Whole electrons as constraints: PbF as its bond stretches, (5e, 5o)

The bond length is set to r = 2.06, 4.1, 5.2 and 6.6 Å. At each point H is the Coulomb Hamiltonian of 5 electrons in the 5 active orbitals of a ²B₂ CASSCF/def2-SVP (core potential on Pb) solution, with 13 inner orbitals (6 a₁, 1 a₂, 3 b₁, 3 b₂) kept full. This finite model is defined by its integrals in double precision, and its lower bounds say nothing about the continuum.

The active orbitals are rotated to diagonalize their Löwdin population on one side of the bond, A (Pb), assigned to A if that exceeds ½, and made natural within each side. At 6.6 Å, A has orbitals 1, 2, 3 and 4 of these (C2v labels):
1 (a₁): Pb 6sσ
2 (b₂): Pb 6pπ
3 (a₁): Pb 6pσ
4 (b₁): Pb 6pπ
5 (a₁): F 2pσ

E(r) is H's lowest doublet eigenvalue, in millihartree (mEh) from −291.231 hartree, and the stretching energy is E(6.6 Å) − E(2.06 Å). Do the density-matrix lower bounds share out fractions of an electron, and what does it buy to forbid that?

Energy bounds are rounded outwards (lower ones down, upper ones up). The gaps and percentages that follow come from the printed numbers, and are rounded up where marked ≤.

⟨H⟩ is linear in the one- and two-electron density matrices (the moments), so its minimum under conditions that every state obeys is a lower bound, here certified in interval arithmetic. The minimizing moments are called the optimum. With annihilators a, occupations n = a†a and their total N, ⟨B†B⟩ ≥ 0 for any linear combination B of monomials aa (D), a†a† (Q) or a†a (G). For aaa (T1) or a†aa (T2), the three-electron terms cancel in ⟨B†B + BB†⟩ ≥ 0. With S_z = S = 1/2, the sum rules are ⟨X(N↑ − 3)⟩ = ⟨X(N↓ − 2)⟩ = ⟨XS₊⟩ = 0 for X = 1 or a†a.

A count K, meaning a sum of occupations with integer coefficients, has integer eigenvalues, so ⟨(K − j)(K − j − 1)⟩ ≥ 0 for every whole j. This cut is linear in the moments. It says that if ⟨K⟩ has the fractional part f, then K's variance is at least f(1 − f), where G only asks for 0.

Full CI gives a numerically exact trial state Ψ, and a stretching energy of 111.081 mEh. Each lower bound below is followed by its gap to the trial energy, as a share of that. N_A counts the active electrons on A, and is listed by its mean and variance (rounded and uncertified).
r | E ≤ | N_A in Ψ | E ≥ by DQG | its N_A | E ≥ by DQG+T1+T2 | its N_A
2.06 Å | −0.246 | 3.506, 0.309 | −0.456 (0.19%) | 3.506, 0.309 | −0.247 (≤ 0.00091%) | 3.506, 0.309
4.1 Å | 109.149 | 3.989, 0.013 | 108.069 (0.97%) | 3.989, 0.013 | 109.148 (≤ 0.00091%) | 3.989, 0.013
5.2 Å | 110.666 | 3.999, 0.001 | 109.636 (0.93%) | 3.999, 0.001 | 110.665 (≤ 0.00091%) | 3.999, 0.001
6.6 Å | 110.835 | 4.000, 0.000 | 109.807 (0.93%) | 4.000, 0.000 | 110.834 (≤ 0.00091%) | 4.000, 0.000
At 6.6 Å neither optimum clearly breaks the cut for N_A, but other counts can still be too sharp.

At 6.6 Å, Ψ has the leading weights |21101⟩ 0.989, |01121⟩ 0.011 (digits are occupations), and the mean occupations 1.98, 1.00, 1.00, 0.02, 1.00. The DQG optimum has 1.97, 1.00, 1.00, 0.03, 1.00. A search over coefficients 0 and ±1 now adds, at first one at a time, cuts that are violated by over 0.001 (n with no arrow counts both spins). Each line describes the optimum under the cuts above it, only the first few are shown, and a sum marked ≈ was taken before rounding. From DQG, each line's cut is the best of up to six tried.

From DQG, where E ≥ 109.807:
K = n₁↓ + n₄↑ + n₅↓ − n₁↑ − n₄↓ has the mean 0.986 + 0.014 + 0.675 − 0.987 − 0.013 ≈ 0.676 and, from its terms' variances and covariances, the variance 0.014 + 0.014 + 0.219 + 0.013 + 0.013 + 2(−0.014 + 0.001 − 0.013 + 0.013 − 0.007 + 0.013 − 0.013 − 0.007 + 0.001 − 0.013) ≈ 0.195, below 0.676×0.324 = 0.219 (in Ψ, 0.667 and 0.222). Imposing ⟨K(K − 1)⟩ ≥ 0 gives E ≥ 110.089, with 27% of the gap closed.
K = n₁↓ + n₃ + n₄↑ − n₁↑ − n₄↓ − n₅↑ has the mean 0.6753 and the variance 0.2181, below 0.6753×0.3247 = 0.2193 (in Ψ, 0.6667 and 0.2222). Imposing ⟨K(K − 1)⟩ ≥ 0 gains next to nothing.

At 4.1 Å, the orbitals are 1 [Pb 6sσ, a₁], 2 [Pb 6pπ, b₂], 3 [Pb 6pσ, a₁], 4 [Pb 6pπ, b₁] and 5 [F 2pσ, a₁], with the first 4 on A. Ψ has the leading weights |21101⟩ 0.976, |21002⟩ 0.012, |01121⟩ 0.011, |21200⟩ 0.00085, and the mean occupations 1.98, 1.00, 0.99, 0.02, 1.01. The DQG optimum has 1.97, 1.00, 0.99, 0.03, 1.01.

From DQG, where E ≥ 108.069:
K = n₁↓ + n₄↑ + n₅↓ − n₁↑ − n₄↓ has the mean 0.986 + 0.014 + 0.677 − 0.987 − 0.013 ≈ 0.677 and, from its terms' variances and covariances, the variance 0.014 + 0.014 + 0.219 + 0.013 + 0.013 + 2(−0.014 + 0.001 − 0.013 + 0.013 − 0.007 + 0.013 − 0.013 − 0.007 + 0.001 − 0.013) ≈ 0.195, below 0.677×0.323 = 0.219 (in Ψ, 0.669 and 0.222). Imposing ⟨K(K − 1)⟩ ≥ 0 gives E ≥ 108.333, with 24% of the gap closed.
K = n₁↓ + n₂↑ + n₄↑ − n₁↑ − n₄↓ has the mean 0.8637 and the variance 0.1134, below 0.8637×0.1363 = 0.1177 (in Ψ, 0.8606 and 0.1201). Imposing ⟨K(K − 1)⟩ ≥ 0 gains next to nothing.

The lower bounds after up to 24 such cuts each (at most 12 a round), with the share of each gap that the cut for N_A alone closes, and that all of them close (– if the search found none violated by over 0.001 at the start, or there was no gap):
r | DQG and cuts | N_A alone | all cuts | DQG+T1+T2 and cuts | N_A alone | all cuts
2.06 Å | −0.456 (0.19%) | – | – | −0.247 (≤ 0.00091%) | – | –
4.1 Å | 108.334 (0.73%) | – | 25% | 109.148 (≤ 0.00091%) | – | –
5.2 Å | 109.928 (0.66%) | – | 28% | 110.665 (≤ 0.00091%) | – | –
6.6 Å | 110.089 (0.67%) | – | 27% | 110.834 (≤ 0.00091%) | – | –

At 6.6 Å, DQG with cuts (1.1 s, the whole search included) is still looser than DQG+T1+T2 without (0.4 s). In this orbital space the stretching energy is at least 109.807 − (−0.246) = 110.053 mEh by DQG, and at least 110.834 − (−0.246) = 111.08 by DQG+T1+T2.